Saturation field of competing exchange on a bond-depleted triangular lattice, J = (−3, 1, 1, 1)

Spins 1/2 sit on an infinite triangular lattice with 4/15 of its bonds removed. Its 2D cell has five sites (A1, A2, B, C1, C2), and B(1,0) is B shifted by (1,0) cells. Each cell's eleven bonds form four symmetry classes:
class 1, J₁ = −3: A1–B, A1–B(1,0), A2–B, A2–B(1,0) (making one-dimensional strands)
class 2, J₂ = 1: A1–C1, A1–C1(1,0), A2–C2(0,−1), A2–C2(1,−1) (making chains)
class 3, J₃ = 1: C1–C2, C1–C2(−1,0) (making chains)
class 4, J₄ = 1: A1–A2 (making dimers)
H = Σ J Sᵢ·Sⱼ − h Σ Sᶻᵢ counts each bond once, with ħ = 1. Bound h*, the least h at which the fully polarized state is a ground state.

Bounds are rounded outwards (lower ones down, upper ones up). Gaps come from the printed bounds.

Let p₁, p₂, p₃, p₄ average the singlet projector Π = 1/4 − S·S by class, and n average ν = 1/2 − Sᶻ. A cell's energy exceeds the polarized state's by 12p₁ − 4p₂ − 2p₃ − p₄ + 5hn. Since 0 ≤ Πᵢⱼ ≤ νᵢ + νⱼ, and the antiferromagnetic couplings sum to 3 at A1, 0 at B and 4 at C1, h* ≤ 4.

Give a magnon, or one flipped spin, the amplitudes u = 3, 3, 2, −10, 10 on A1, A2, B, C1, C2, changing sign with each step along the second axis. A bond's Π is then (Δu)²/2, and by class Σ(Δu)² is 4 × 1² = 4, 4 × 13² = 676, 2 × 20² = 800 and 0. So h* ≥ (−3 × 4 + 676 + 800)/(2 × 222) = 122/37 > 3.297.

A search for compact bound states of two, three or four magnons found none that beats one magnon.

Spread the coefficients of 12p₁ − 4p₂ − 2p₃ − p₄ + 5hn over a cluster to make an operator W, perhaps with added terms whose weights cancel over equivalent places. If W ≥ 0, then summing its symmetry copies shows that no state lies below the polarized one, so h* ≤ h. Here is one of 12 clusters tried with tuned weights, the best trade-off of bound and simplicity in its size range:
I, a triangle with two of its seven neighbours and two further sites: A1, A2, B, C1, C2(0,−1), C2, C1(1,−1)
The table has the best h at which a search by Newton's method certified each, to 0.001, with the number of free weights in brackets.
cluster | sites | equal weights | tuned weights | added pair terms | added three-site terms | gap relative to 3.297 | seconds
I | 7 | 3.849 | 3.298 (1) | none free | none free | 0.030% | 0.6

At h = 3.3, number the sites of I from 1 to 7 and share out these weights evenly:
Π, class 1, total 12: 12 over 1–3, 2–3
Π, class 2, total −4: −4 over 1–4, 2–5
Π, class 3, total −2: −2 over 4–6, 5–7
Π, class 4, total −1: −1 over 1–2
ν, A sites, total 6.6: 6.6 over 1, 2
ν, B sites, total 3.3: 3.3 over 3
ν, C sites, total 6.6: 4.6 over 4, 5; 2 over 6, 7
With 1 to 6 flipped spins, W's lowest levels are 0.0013, 0.033, 1.8, 3.6, 7.2, 12, and no other sector of flipped spins goes below the least of them. Interval Cholesky factorization proves W ≥ 0.0013 outside the polarized state, where it vanishes, so h* ≤ 3.3. The table's 3.298 comes from a separate certificate at that h, with the weights tuned to seven decimals.

The best upper bound is the table's entry for I with tuned weights, whose certificate isn't printed. So 3.297 ≤ h* ≤ 3.298. The two sides are only 0.001 apart.